Cutting a 12-site piece of the triangular lattice into fragments: lower bounds in the attractive Hubbard model

The sites, with one orbital each, lie on a triangular grid:

 1   2           3
   4   5   6   7   8
         9  10  11
              12

The 20 nearest-neighbour bonds are 1–2, 4–5–6–7–8, 9–10–11–12, 1–4, 2–4, 2–5, 3–7, 3–8, 5–9, 6–9, 6–10, 7–10, 7–11, 8–11 and 10–12. The Hamiltonian is H = −t Σ hᵢⱼ + U Σ nᵢ↑nᵢ↓, where hᵢⱼ = Σσ (c†ᵢσ cⱼσ + h.c.) hops along a bond. Here t = −1 and U = −4, so energies are in units of |t|.

We bound E₀, the lowest energy of this finite lattice model with eight electrons, using interacting pieces of at most six sites.

Bounds are rounded outwards (lower ones down, upper ones up, after a tiny safety margin that can shift even round values). Gaps and percentages come from the printed numbers.

From above, the best determinant found gives −21.925 and a Lanczos vector of spin 0 over 245,025 determinants gives E₀ ≤ −23.165, with a hopping energy of −11.3. For a lower bound, put xᵢ = nᵢ − 1 and qᵢ = xᵢ²/2. Since Σxᵢ = −4, the on-site terms equal −4Σqᵢ + 8, and any multiple μ(Σxᵢ + 4) can be subtracted. If H is cut into pieces, E₀ is at least the sum of their lowest eigenvalues, each taken over all electron numbers N and spins S (Anderson's bound).

Start with the bonds. Each term is shared equally among those of the 20 pieces that contain it. Here μ = −2.4, which leaves a constant of 17.6. Like pieces share a row.

piece | how many | N, S | energy ≥
h₁₂ − 2q₁ − (4/3)q₂ + 1.2x₁ + 0.8x₂ | 3 | 0, 0 | −3.667
h₂₄ − (4/3)(q₂ + q₄) + 0.8(x₂ + x₄) | 1 | 0, 0 | −2.934
h₂₅ − (4/3)q₂ − q₅ + 0.8x₂ + 0.6x₅ | 5 | 2, 0 | −2.684
h₃₇ − 2q₃ − 0.8q₇ + 1.2x₃ + 0.48x₇ | 2 | 0, 0 | −3.081
h₅₆ − (q₅ + q₆) + 0.6(x₅ + x₆) | 1 | 2, 0 | −2.562
h₆₇ − q₆ − 0.8q₇ + 0.6x₆ + 0.48x₇ | 4 | 2, 0 | −2.506
h₇₈ − 0.8q₇ − (4/3)q₈ + 0.48x₇ + 0.8x₈ | 2 | 2, 0 | −2.645
h₇,₁₀ − 0.8(q₇ + q₁₀) + 0.48(x₇ + x₁₀) | 1 | 2, 0 | −2.440
h₁₁,₁₂ − q₁₁ − 2q₁₂ + 0.6x₁₁ + 1.2x₁₂ | 1 | 0, 0 | −3.301

So E₀ ≥ 17.6 − 3×3.667 − 2.934 − 5×2.684 − 2×3.081 − 2.562 − 4×2.506 − 2×2.645 − 2.440 − 3.301 = −39.534. The pieces' ground states disagree: ⟨q₇⟩ is 0.299 in {7, 10} but 0.500 in {3, 7} (the symmetry-averaged trial state has 0.365). Moving a little of a term to the piece where it contributes the higher energy raises the sum.

The next table tunes the shares, then adds a free-electron piece that spans the whole graph (its minimum is −Σ|one-electron levels|), and then lets overlapping pieces trade terms Sᵢ·Sⱼ, xᵢxⱼ and longer hops that cancel in the sum. Each entry has its own tuned μ. A piece that lies inside a larger one is dropped.

pieces | how many | sites in each | equal | tuned | free piece | trades | gap/hopping energy | seconds
bonds | 20 | 2 | −39.35 | −37.50 | −28.25 | −28.25 | 45% | 2.2
stars (a site and its neighbours) | 6 | 4–6 | −25.76 | −24.18 | −24.18 | −24.03 | 7.7% | 11
connected triples | 35 | 3 | −33.53 | −26.57 | −26.21 | −26.03 | 25% | 12
triangles | 9 | 3 | −28.20 | −26.62 | −26.24 | −26.20 | 27% | 1.6
connected sets of four | 60 | 4 | −31.78 | −25.05 | −25.04 | −24.84 | 15% | 160
fused triangles (joined in pairs where they share a bond) | 7 | 4 | −26.71 | −25.14 | −25.11 | −25.00 | 16% | 1.8

For the stars, the three steps remove 61%, 0% and 6% of the equal shares' gap.

Here is a whole certificate on the stars, with the shares from the column “tuned” rounded. Here μ = −0.67, which leaves a constant of 10.68. A piece's slack is its mean in the trial state less its bound.

piece | copies | N, S | energy ≥ | slack
h₁₂ + h₁₄ + 0.7h₂₄ + 0.38(h₂₅ + h₄₅) − 4q₁ − 2.71(q₂ + q₄) + 0.49q₅ + 0.67x₁ + 0.47(x₂ + x₄) + 0.12x₅ | 1 | 2, 0 | −6.480 | 0.060
0.3h₂₄ + 0.62(h₂₅ + h₄₅) + 0.34h₅₆ + 0.25h₅₉ + 0.06h₆₉ − 1.29(q₂ + q₄) − 3.29q₅ − 0.1q₆ + 0.01q₉ + 0.2(x₂ + x₄) + 0.43x₅ + 0.04x₆ + 0.07x₉ | 1 | 2, 0 | −4.188 | 0.184
h₃₇ + h₃₈ + 0.5h₆₇ + 0.18h₆,₁₀ + 0.93h₇₈ + 0.37h₇,₁₀ + 0.68h₇,₁₁ + 0.77h₈,₁₁ + 0.29h₁₀,₁₁ − 4q₃ − 0.63q₆ − 3.54q₇ − 3.53q₈ + 0.13q₁₀ − 1.88q₁₁ + 0.67x₃ + 0.12x₆ + 0.65x₇ + 0.63x₈ + 0.1x₁₀ + 0.22x₁₁ | 1 | 6, 0 | −9.772 | 0.191
0.66(h₅₆ + h₉,₁₀) + 0.75h₅₉ + 0.28h₆₇ + 0.81h₆₉ + 0.55h₆,₁₀ + 0.13h₇,₁₀ − 1.2q₅ − 3q₆ + 0.24q₇ − 3.68q₉ − 0.92q₁₀ + 0.12x₅ + 0.37x₆ − 0.03x₇ + 0.53x₉ + 0.05x₁₀ | 1 | 5, 1/2 | −6.279 | 0.307
0.22h₆₇ + 0.13h₆₉ + 0.27h₆,₁₀ + 0.47(h₇,₁₀ + h₁₀,₁₁) + 0.19h₇,₁₁ + 0.34h₉,₁₀ + 0.76h₁₀,₁₂ + 0.61h₁₁,₁₂ − 0.27q₆ − 0.75q₇ − 0.33q₉ − 3.12q₁₀ − 0.55q₁₁ − 2.64q₁₂ + 0.14x₆ + 0.03x₇ + 0.07x₉ + 0.43x₁₀ + 0.26x₁₁ + 0.45x₁₂ | 1 | 4, 0 | −5.689 | 0.218
0.07h₇₈ + 0.03h₇,₁₀ + 0.13h₇,₁₁ + 0.23h₈,₁₁ + 0.24(h₁₀,₁₁ + h₁₀,₁₂) + 0.39h₁₁,₁₂ + 0.05q₇ − 0.47q₈ − 0.09q₁₀ − 1.57q₁₁ − 1.36q₁₂ + 0.02x₇ + 0.04x₈ + 0.09x₁₀ + 0.19x₁₁ + 0.22x₁₂ | 1 | 6, 0 | −2.467 | 0.070

So E₀ ≥ 10.68 − 6.480 − 4.188 − 9.772 − 6.279 − 5.689 − 2.467 = −24.195. The slacks add up to 1.030, which is this certificate's gap, and 30% of that lies in the piece on {5, 6, 7, 9, 10}. The best entry in the table of all the cuts gives −24.03 ≤ E₀ ≤ −23.165.